Orientation of AlNC in 50 kV/cm and 150 GW/cm²

Treat AlNC as a rigid linear rotor with B = 5.896 GHz. A static field of 50 kV/cm acts on its dipole of 3.16 D, and a nonresonant laser of 150 GW/cm², polarized along that field, acts on its polarizability anisotropy of 1.9 Å³ (B3LYP/def2-TZVPPD). The coupling is 0.5034 GHz per D·kV/cm and 0.3163 GHz per Å³·GW/cm². In units of B, rounded, with constants dropped and nuclear spin ignored,

H = J² − 13.5 cos θ − 15.3 cos²θ,

where θ is the angle between axis and field. The angular momentum J has projection M = 1 on the field. Bound the lowest energy E in this sector, and its ⟨cos θ⟩. All claims are about this model, not about experiment.

Bounds, including derived ones and the tabulated min U and max U, are rounded outwards (lower ones down, upper ones up). Slacks come from the printed numbers.

Put c = cos θ and write the state's θ dependence as (1 − c²)^(1/2)f(c). Then H takes f to −(1 − c²)f″ + 4cf′ + (2 − 13.5c − 15.3c²)f. Dropping the derivatives gives E ≥ −26.80, from c = 1. The field-free state f = 1 has ⟨c⟩ = 0 and ⟨c²⟩ = 0.2, so E ≤ −1.06.

For f = exp(∫W dc) the local energy is

U = 2 − 13.5c − 15.3c² + 4cW − (1 − c²)(W′ + W²),

and Barta's inequalities put E between its least and greatest values on [−1, 1]. The least is concave in W, so finding a good polynomial W is a convex problem.

W = 3.37 gives U ≈ −9.357 − 0.02c − 3.943c², with minima −13.28 at c = −1 and −13.32 at c = 1.

W = 3.41 + 0.41c gives U = −10.0381 − 2.6562c − 1.79c² + 2.7962c³ + 0.1681c⁴, with minima −11.800 at c = −1 and −11.810 at c = 0.78.

W = 3.5616 + 0.402c − 0.1867c² gives U ≈ −11.08699 − 1.74373c + 0.56329c² + 1.89343c³ − 1.20315c⁴ − 0.15011c⁵ + 0.03486c⁶, with minima −11.6916 at c = −1, −11.6925 at c = 0.68 and −11.6924 at c = 1.

In the table, Ritz's upper bound uses a polynomial f of one degree more than W. Degree 25 gives E ≤ −11.67186474, which is 10.6 below the field-free state's energy. Slack is the distance from min U up to that bound, relative to 10.6. The moments are those of the dual optimum, an uncertified distribution on the lowest points of U.

degree of W | min U | slack | max U | Ritz | ⟨c⟩ | ⟨c²⟩ | time
0 | −13.4 | 16% | −9.3 | −6.8 | 0.000 | 1.000 | 30 ms
1 | −11.81 | 1.3% | −9.4 | −10.0 | 0.689 | 0.631 | 50 ms
2 | −11.693 | 0.20% | −10.3 | −11.27 | 0.744 | 0.603 | 70 ms
3 | −11.6742 | 0.022% | −11.00 | −11.603 | 0.753 | 0.599 | 90 ms
5 | −11.671933 | 0.00064% | −11.50 | −11.67115 | 0.754 | 0.598 | 200 ms
7 | −11.6718670 | 2.1×10⁻⁵% | −11.649 | −11.6718623 | 0.754 | 0.598 | 300 ms

The state of degree 25 has ⟨c⟩ = 0.754 and ⟨c²⟩ = 0.598. Altogether −11.6718670 ≤ E ≤ −11.67186474, or about −68.82 GHz for AlNC. Barta's lower bound is closer than Ritz's upper one in every row. The constant W = 13.5/4 would make U flat, and the bound exact, if the cos²θ coupling were W² ≈ 11.4 in place of 15.3.

E is concave in the coupling x = 13.5 of cos θ, with slope −⟨cos θ⟩. Lower bounds on either side (each from its own W), with the Ritz bound at x (rounded up), therefore enclose the slope. W of degree 0 gives E ≥ −15 at x = −16.5 and E ≥ −36 at 43.5, so (−15 + 11)/30 ≤ ⟨cos θ⟩ ≤ (−11 + 36)/30, or −0.14 ≤ ⟨cos θ⟩ ≤ 0.84. W of degree 1 gives E ≥ −9.78 at x = 10.5 and E ≥ −13.96 at 16.5, so (−9.78 + 11.67)/3 ≤ ⟨cos θ⟩ ≤ (−11.67 + 13.96)/3, or 0.63 ≤ ⟨cos θ⟩ ≤ 0.77. W of degree 7 gives E ≥ −11.6492485 at x = 13.47 and E ≥ −11.6944896 at 13.53, so (−11.6492485 + 11.6718647)/0.03 ≤ ⟨cos θ⟩ ≤ (−11.6718647 + 11.6944896)/0.03, or 0.75387 ≤ ⟨cos θ⟩ ≤ 0.75417. The mean dipole of AlNC along the field is between 2.38222 and 2.38318 D.

Gaps and ratios use the printed bounds unless stated. Intermediate decimals and uncertified values are each rounded from full precision. The final lower bound is the table's at degree 7.